Lattice gas on a chain with the infinite-range repulsion 1296/r⁴, altered at short range

Each site of an infinite chain holds at most one classical particle, and every pair at distance r costs V(r) = 1296/r⁴, except that V(2) = 5 and V(4) = 81. Bound the least energy per site, E₀, over all configurations of density θ = 2/9, 5/11, 4/7 or 7/11.

Bounds, including those on the terms of a sum, are rounded outwards (lower ones down, upper ones up). Gaps come from the printed bounds.

Number the particles along the chain. The distance from one to its k-th successor is an integer with mean k/θ. If a potential U is convex, Jensen's inequality says that it costs least when that distance takes only the two nearest integers. Summing over k gives Hubbard's lower bound.

Here V = 1296, 5, 16, 81, 2.0736, 1, … is not convex, as its second difference is −143.9264 at r = 4. The greatest convex U below V differs from it in U(3) = 4, U(4) = 3 and U(5) = 2.

Another bound treats distances below R exactly, by a linear program over the frequencies of R-site windows. The positive tail can be dropped, or kept as a convex potential by extending it linearly inwards. For R = 5 the extension is 6.368, 5.2944, 4.2208 and 3.1472 at r = 1, 2, 3 and 4, which leaves 1289.632, −0.2944, 11.7792 and 77.8528 for the windows. Hubbard's bound on the convex part is then added to theirs.

At θ = 2/9, k = 1 to 2 cost at least (U(4) + U(5))/2 = 2.5 and U(9) ≥ 0.19753 per particle. Each further 2 in k adds 9 to the distances, and all those terms add at least 0.06321. The sum, times θ, gives E₀ ≥ 0.61349. The most even pattern, 100010000 repeated, has E ≤ 9.28835. Domains that repeat 10100000100000 on 7/9 and 10100000 on 2/9 of the chain do better, with E ≤ 0.62776. So Hubbard's bound leaves a gap of 2.3% of that energy. The table gives the lower bounds from windows, with their gaps.

R | tail dropped | tail kept
5 | 0.18518 (71%) | 0.60532 (3.6%)
6 | 0.41666 (34%) | 0.61349 (2.3%)
8 | 0.55555 (12%) | 0.61349 (2.3%)
10 | 0.59888 (4.6%) | 0.62497 (0.44%)

So 0.62497 ≤ E₀ ≤ 0.62776.

At θ = 5/11, k = 1 to 5 cost at least (4U(2) + U(3))/5 = 4.8, (3U(4) + 2U(5))/5 = 2.6, (2U(6) + 3U(7))/5 ≥ 0.7238, (U(8) + 4U(9))/5 ≥ 0.2213 and U(11) ≥ 0.0885 per particle. Each further 5 in k adds 11 to the distances, and all those terms add at least 0.1098. The sum, times θ, gives E₀ ≥ 3.883. The most even pattern, 10101010100 repeated, has E ≤ 26.261. No period of up to 18 sites does better. So Hubbard's bound leaves a gap of 85%.

R | tail dropped | tail kept
5 | 25.363 (3.4%) | 26.260 (0.0038%)
6 | 25.740 (2.0%) | 26.260 (0.0038%)
8 | 26.062 (0.76%) | 26.260 (0.0038%)
10 | 26.163 (0.37%) | 26.260 (0.0038%)

So 26.260 ≤ E₀ ≤ 26.261, which meet to within rounding.

At θ = 4/7, k = 1 to 4 cost at least (U(1) + 3U(2))/4 = 327.75, (U(3) + U(4))/2 = 3.5, (3U(5) + U(6))/4 = 1.75 and U(7) ≥ 0.539 per particle. Each further 4 in k adds 7 to the distances, and all those terms add at least 0.503. The sum, times θ, gives E₀ ≥ 190.88. The most even pattern, 1101010 repeated, has E ≤ 216.63. No period of up to 18 sites does better. So Hubbard's bound leaves a gap of 12%.

R | tail dropped | tail kept
5 | 215.00 (0.75%) | 216.62 (0.0046%)
6 | 215.88 (0.35%) | 216.62 (0.0046%)
8 | 216.32 (0.14%) | 216.62 (0.0046%)
10 | 216.46 (0.078%) | 216.62 (0.0046%)

So 216.62 ≤ E₀ ≤ 216.63, which meet to within rounding.

At θ = 7/11, k = 1 to 7 cost at least (3U(1) + 4U(2))/7 ≥ 558.285, (6U(3) + U(4))/7 ≥ 3.857, (2U(4) + 5U(5))/7 ≥ 2.285, (5U(6) + 2U(7))/7 ≥ 0.868, (U(7) + 6U(8))/7 ≥ 0.348, (4U(9) + 3U(10))/7 ≥ 0.168 and U(11) ≥ 0.088 per particle. Each further 7 in k adds 11 to the distances, and all those terms add at least 0.167. The sum, times θ, gives E₀ ≥ 360.22. The most even pattern, 11011011010 repeated, has E ≤ 388.08. Domains that repeat 11010 on 5/22 and 11110101101011010 on 17/22 of the chain do better, with E ≤ 386.53. So Hubbard's bound leaves a gap of 6.8%.

R | tail dropped | tail kept
5 | 384.36 (0.56%) | 386.44 (0.023%)
6 | 385.58 (0.25%) | 386.50 (0.0078%)
8 | 386.13 (0.10%) | 386.51 (0.0052%)
10 | 386.30 (0.060%) | 386.51 (0.0052%)

So 386.51 ≤ E₀ ≤ 386.53.

The linear programs took 0.6 s.